Eight spin-polarized electrons on Haldane's sphere at 2l = 26 with Coulomb repulsion in the n = 1 level

N = 8 spin-polarized electrons share the 27 orbitals of one Landau level on a sphere, a finite shell with l = 13. That is the value 2l = (7/2) N − 2 of Jain's ν = 2/7 state. With n_m the number of pairs of angular momentum 2l − m (m odd), and Haldane's pseudopotentials V_m as coefficients,
H = 0.4602 n₁ + 0.3595 n₃ + 0.2699 n₅ + 0.2297 n₇ + 0.2058 n₉ + 0.1898 n₁₁ + 0.1785 n₁₃ + 0.1702 n₁₅ + 0.1641 n₁₇ + 0.1596 n₁₉ + 0.1564 n₂₁ + 0.1543 n₂₃ + 0.1532 n₂₅.
These are the rounded values for 1/r (in units of e²/εℓ) in the n = 1 Landau level, with r the chord in magnetic lengths ℓ and radius √12. There is no neutralizing background. Bound the ground-state energy E.

Bounds are rounded outwards (lower ones down, upper ones up), and the certificate's constant down. Gaps come from the printed numbers.

The 13 numbers n_m ≥ 0 sum to 28. Spread evenly over the pair states they give 7.301, the mean energy of all 2,220,075 states. The occupations 110000000000011111000000001 of the L_z orbitals give E ≤ 6.655. An unrestricted determinant (0.2 s) gives E ≤ 6.550. The best vector in 46,029 occupation states (3 s) gives E ≤ 6.429. Gaps to the best upper bound are given as shares of the 0.872 gained below that mean.

Minimizing ⟨H⟩ over mean n_m, under conditions that every state obeys, bounds E from below. The rank-k density multipole has the square G_k = 8 + 2 Σ R_k(m) n_m ≥ 0, where the 6j symbol in R_k(m) = 27(−1)^m{13 13 26−m; 13 13 k} makes it a polynomial in x = (26 − m)(27 − m)/364 − 1: R₁ = x, R₂ = (1092 x² + 3 x − 364)/725.
With G₁ alone, the minimum 5.816 has n₇ = 84/37 and n₉ = 952/37, where R₁ ≈ 0.044, −0.159 and G₁ = 0. Dually, with rounded multipliers, every V_m ≥ 0.2245 + 0.1176 R₁, and Σ R_k n_m ≥ −4, so E ≥ 28·0.2245 − 4·0.1176 ≥ 5.815.
With G₁ and G₂ alone, the minimum 6.184 has n₅ ≈ 5.84, n₇ ≈ 15.86 and n₂₅ ≈ 6.30, where R₂ ≈ −0.392, −0.499, 0.984 and G₁ = G₂ = 0. Dually, again with rounded multipliers, every V_m ≥ 0.2504 + 0.1523 R₁ + 0.0550 R₂, so E ≥ 28·0.2504 − 4·0.2073 ≥ 6.182.
With G₁, …, G₃ alone, the minimum 6.282 has n₅ ≈ 13.30, n₇ ≈ 4.13, n₁₅ ≈ 1.71 and n₁₇ ≈ 8.87, where R₃ ≈ −0.364, −0.073, 0.314, 0.068 and G₁ = G₂ = G₃ = 0.
With G₁, …, G₈ alone, the minimum 6.283 has n₅ ≈ 13.34, n₇ ≈ 4.01, n₁₁ ≈ 0.198, n₁₅ ≈ 1.44 and n₁₇ ≈ 9.01, where R₇ ≈ −0.234, −0.155, 0.191, −0.314, 0.017 and G₁ = G₂ = G₃ = G₇ = 0.
Each row gives the bound, and the multipole that its minimum violates most, both from unrounded n_m.
conditions | E ≥ | gap | worst multipole | time
G_k, k ≤ 1 | 5.816 | 70% | G₂ = −18 | <1 ms
G_k, k ≤ 2 | 6.184 | 28% | G₃ = −11 | <1 ms
G_k, k ≤ 3 | 6.282 | 17% | G₁₄ = −1.1 | 1 ms
G_k, k ≤ 4 | 6.282 | 17% | G₁₄ = −1.1 | 1 ms
G_k, k ≤ 5 | 6.282 | 17% | G₁₄ = −1.1 | 2 ms
G_k, k ≤ 6 | 6.282 | 17% | G₁₄ = −1.1 | 2 ms
G_k, k ≤ 8 | 6.283 | 17% | G₁₄ = −1.3 | 3 ms
G_k, k ≤ 10 | 6.283 | 17% | G₁₄ = −1.3 | 4 ms
G_k, k ≤ 12 | 6.283 | 17% | G₁₄ = −1.3 | 5 ms
G_k, k ≤ 16 | 6.284 | 17% | all ≥ 0 | 10 ms
Onsager's choice, subtracting the potential's own multipole expansion, gives 5.178 (gap 143%).

A rounded certificate for the full linear program subtracts
0.0884 G₁ + 0.0421 G₂ + 0.0134 G₃ + 0.0012 G₇ + 0.0003 G₁₄ + 0.0008 G₁₅
from H, leaving the constant −1.16960 and pair energies ≥ 0.26616. So E ≥ 28·0.26616 − 1.16960 ≥ 6.282. The best trial state's excess of 0.147 over that sits, by unrounded values, in n₃ (49%), G₃ (21%), G₂ (14%) and G₇ (6%), with the other 10% in smaller terms. The unrounded certificate, which isn't printed, proves the stronger 6.284.

For cubic O, O†O + OO† has no three-body part, so it constrains the n_m too. Its positivity for O = a†a†a† (T1: 35 blocks up to 5×5, 70 ms) leaves the bound as it is. Adding O = a†a†a (T2: 39 blocks up to 13×13, 0.2 s) gives 6.377 (gap 6.0%). In all, 6.377 ≤ E ≤ 6.429, with the lower bound from the run with T2, whose own certificate isn't printed.

The mean n_m for m ≤ 19 at each optimum, and the structure factor from all the unrounded n_m (uncertified):
m | x | spread evenly | linear program | + T1, T2 | best trial
1 | 0.79 | 4.07 | 0 | 1.34 | 0.08
3 | 0.52 | 3.75 | 0 | 0.02 | 3.37
5 | 0.27 | 3.43 | 13.48 | 8.12 | 6.58
7 | 0.04 | 3.11 | 3.63 | 5.22 | 4.39
9 | −0.16 | 2.79 | 0.25 | 3.36 | 2.55
11 | −0.34 | 2.47 | 0 | 1.95 | 1.86
13 | −0.50 | 2.15 | 0.19 | 1.18 | 1.82
15 | −0.64 | 1.83 | 2.83 | 1.17 | 1.97
17 | −0.75 | 1.52 | 6.40 | 1.41 | 1.95
19 | −0.85 | 1.20 | 1.22 | 1.44 | 1.64
G_k/8 for k = 1, …, 12, linear program: 0, 0, 0, 0.82, 3.21, 0.63, 0, 0.77, 0.65, 2.01, 1.65, 0.80.
+ T1, T2: 0.00, 0.07, 0.23, 1.90, 1.36, 0.68, 0.43, 0.65, 1.00, 1.32, 1.28, 1.04.
Best trial: 0.00, 0.06, 0.28, 1.17, 1.65, 1.02, 0.91, 0.89, 1.00, 1.01, 0.94, 0.80.

Adding ⟨H⟩ ≤ 6.429 and extremizing each quantity proves that every ground state has ⟨n₁⟩ ≤ 2.21, ⟨n₃⟩ ≤ 3.98, 2.48 ≤ ⟨G₅⟩ ≤ 20.47 and G₁ ≤ 0.547. As L(L + 1) = 182 G₁, its angular momentum is L ≤ 9, out of a possible 76.